Sums of squares for a spin-½ chain with XYY and Z terms

Each site n ∈ ℤ has a spin ½, with Pauli matrices Xₙ, Yₙ, Zₙ, and

H = Σₙ [XₙYₙ₊₁Yₙ₊₂ − Zₙ].

Bound the ground-state energy per site, e, by writing H as a constant plus squares.

Bounds are rounded outwards (lower ones down, upper ones up), but values after ≈ are rounded to the nearest. Gaps come from the printed numbers.

Term by term, e ≥ −2. Anticommuting terms do better, with a term shared among its translates where that helps: ((1/3)X₁Y₂Y₃ + (1/3)X₂Y₃Y₄ + (1/3)X₃Y₄Y₅ − Z₃)² = 4/3, so e ≥ −√(4/3) ≥ −1.155.

A square A†A has a nonnegative mean, and a Pauli string's lies in [−1, 1]. Write ≃ for equality once summed over translates.
A = 7 − 6Z₃ + 2X₁Y₂Y₃ + 2X₂Y₃Y₄ + 2X₃Y₄Y₅ has A†A = 97 − 84Z₃ + 28X₁Y₂Y₃ + 28X₂Y₃Y₄ + 28X₃Y₄Y₅ ≃ 97 − 84Z₁ + 84X₁Y₂Y₃.
The summand of H is then ≃ (1/84) A†A − 97/84, so e ≥ −97/84 ≈ −1.1548. That does no better than the anticommuting sets.

Matrix-product states of bond dimension χ give e ≤ −1.077 (χ = 2), −1.14854 (χ = 4) and −1.14867 (χ = 8 to 32). The best product state found has −1.00000, which puts the correlation energy at about 0.14867. Gaps to −1.14867 below are fractions of that.

A semidefinite program finds the best squares built from all strings, of limited length, in a window of sites, with leftover terms of H bounded by their size:

most factors | most sites spanned | window | strings | e ≥ | gap | time
1 | 1 | 4 | 13 | −2 | 573% | 0.02 s
1 | 1 | 12 | 37 | −2 | 573% | 0.02 s
2 | 2 | 4 | 40 | −1.200 | 35% | 0.03 s
2 | 2 | 10 | 112 | −1.170 | 14% | 0.07 s
2 | 3 | 6 | 100 | −1.1586 | 6.7% | 0.06 s
3 | 3 | 4 | 112 | −1.168 | 13% | 0.05 s
3 | 3 | 6 | 208 | −1.15471 | 4.1% | 0.2 s
2 | 3 | 10 | 184 | −1.1542 | 3.7% | 0.2 s
3 | 3 | 8 | 304 | −1.14963 | 0.65% | 1 s
3 | 3 | 12 | 496 | −1.14931 | 0.43% | 5 s
3 | 4 | 6 | 397 | −1.15471 | 4.1% | 0.5 s
4 | 4 | 6 | 640 | −1.15471 | 4.1% | 3 s

So −1.14931 ≤ e ≤ −1.14867. The lower bound comes from the row (3, 3, 12), by a separate certificate that is not printed. The row (2, 3, 10) falls from −1.1542 to −1.163 when the squares may not use XₙYₙ₊₁ anywhere, −1.163 without Yₙ, −1.1584 without YₙYₙ₊₁, −1.1582 without XₙXₙ₊₁, −1.1579 without YₙXₙ₊₁, −1.1572 without Xₙ, −1.1551 without ZₙYₙ₊₁ and −1.1549 without XₙZₙ₊₁. Other strings, which it uses no more than these, were not tested.

uncertified mean | best row's optimum | trial state
XₙYₙ₊₁Yₙ₊₂ | −0.272 | −0.269
Zₙ | 0.877 | 0.880